The Neumann gap of a polyomino of 19 squares

· · A · · · ·
· · B C · D ·
· · E F G H I
J K L M N O ·
P Q R S · · ·

With ∂ψ/∂n = 0 on the boundary of these 19 unit squares, the continuum −∇² has λ₁ = 0. Bound λ₂. Refine the bounds with high-order elements.

Bounds are rounded outwards (lower ones down, upper ones up). Widths come from the printed bounds.

Let m be the mean of ψ on a square. Over adjacent pairs, Σ(m − m′)² ≤ ∫|∇ψ|², and the variance within the squares is at most ∫|∇ψ|²/π². Adding the variances between and within them gives 1/λ₂ ≤ 1/a + 1/π², where a is the gap of the squares' graph Laplacian.

Dropping BE, EL, GN, HO, PQ, QR and RS leaves a tree. Join every pair of squares by its path. By Cauchy–Schwarz, 19/a is at most the largest total length of the paths through one link.

link | smaller side | sizes | each side's summed distances to it | total length
FM | ABCDEFGHI | 9, 10 | 16, 19 | 9×10 + 10×16 + 9×19 = 421
LM | JKLPQR | 6, 13 | 9, 29 | 6×13 + 13×9 + 6×29 = 369
KL | JKPQ | 4, 15 | 4, 43 | 4×15 + 15×4 + 4×43 = 292
FG | DGHI | 4, 15 | 5, 36 | 4×15 + 15×5 + 4×36 = 279
GH | DHI | 3, 16 | 2, 51 | 3×16 + 16×2 + 3×51 = 233
CF | ABC | 3, 16 | 3, 39 | 3×16 + 16×3 + 3×39 = 213
JK | JP | 2, 17 | 1, 59 | 2×17 + 17×1 + 2×59 = 169
BC | AB | 2, 17 | 1, 55 | 2×17 + 17×1 + 2×55 = 161
MN | NO | 2, 17 | 1, 41 | 2×17 + 17×1 + 2×41 = 133
JP | P | 1, 18 | 0, 76 | 18 + 76 = 94
AB | A | 1, 18 | 0, 72 | 18 + 72 = 90
DH | D | 1, 18 | 0, 68 | 18 + 68 = 86
HI | I | 1, 18 | 0, 68 | 18 + 68 = 86
KQ | Q | 1, 18 | 0, 61 | 18 + 61 = 79
NO | O | 1, 18 | 0, 58 | 18 + 58 = 76
LR | R | 1, 18 | 0, 50 | 18 + 50 = 68
EF | E | 1, 18 | 0, 44 | 18 + 44 = 62
MS | S | 1, 18 | 0, 43 | 18 + 43 = 61

So a ≥ 19/421 and λ₂ ≥ 0.0449. The full Laplacian has the diagonal (1, 3, 2, 1, 3, 4, 3, 4, 1, 2, 3, 4, 4, 3, 2, 2, 3, 3, 2). With 0.184 taken off it, the pivots are 0.816, 1.59, 1.19, 0.816, 1.85, 1.71, 2.23, 2.14, 0.349, 1.82, 2.27, 2.28, 1.78, 0.624, −5.44, 1.11, 0.834, 0.603, 0.016. Only O's is negative, so a > 0.184 and λ₂ ≥ 0.180. From above, try a bilinear ψ with these corner values:

  ·   ·   1   1   ·   ·   ·   ·
  ·   ·   0   1   2  23  22   ·
  ·   ·  −2   0   5  18  22  24
−22 −20 −10  −3   6  14  20  24
−22 −20 −14  −6   1  13  17   ·
−22 −20 −15  −8  −5   ·   ·   ·

Summed from A to S, ∫|∇ψ|² = (4 + 28 + 76 + 76 + 328 + 316 + 700 + 208 + 64 + 24 + 424 + 412 + 484 + 670 + 178 + 24 + 184 + 352 + 262)/6 = 2407/3, ∫ψ² = (22 + 16 + 178 + 16288 + 664 + 298 + 4504 + 12424 + 18256 + 15888 + 9424 + 2656 + 250 + 2932 + 9304 + 15888 + 10804 + 4336 + 856)/36 = 31247/9 and ∫ψ = −1. Without its mean, ψ gives λ₂ ≤ 0.232. On triangles of diameter h, Crouzeix–Raviart elements with Liu's correction, and conforming linear ones, give these lower and upper bounds:

h | edges | lower | upper | width/upper | time
1 | 127 | 0.195 | 0.233 | 16% | 10 ms
1/2 | 482 | 0.205 | 0.220 | 6.8% | 20 ms
1/4 | 1876 | 0.2095 | 0.2151 | 2.6% | 40 ms
1/8 | 7400 | 0.2111 | 0.2134 | 1.1% | 0.4 s (also bounding λ₃ to λ₆)

The finest mesh also proves λ₃ ≥ ρ = 0.349. For a normalized trial state u of energy Λ < ρ and a field σ with div σ = −Λu and σ·n = 0 on the walls, let η² = ∫|σ − ∇u|². Lehmann–Goerisch gives 1/λ₂ ≤ 1/Λ + ρη²/(Λ²(ρ − Λ)).

degree | triangles | η² | lower | upper Λ | width/upper | time
2 | 76 | 0.00415 | 0.204 | 0.2152 | 5.2% | 20 ms
3 | 244, graded | 5.5×10⁻⁵ | 0.21213 | 0.21228 | 0.071% | 50 ms
4 | 412, graded | 1.53×10⁻⁶ | 0.2122365 | 0.2122405 | 0.0019% | 0.2 s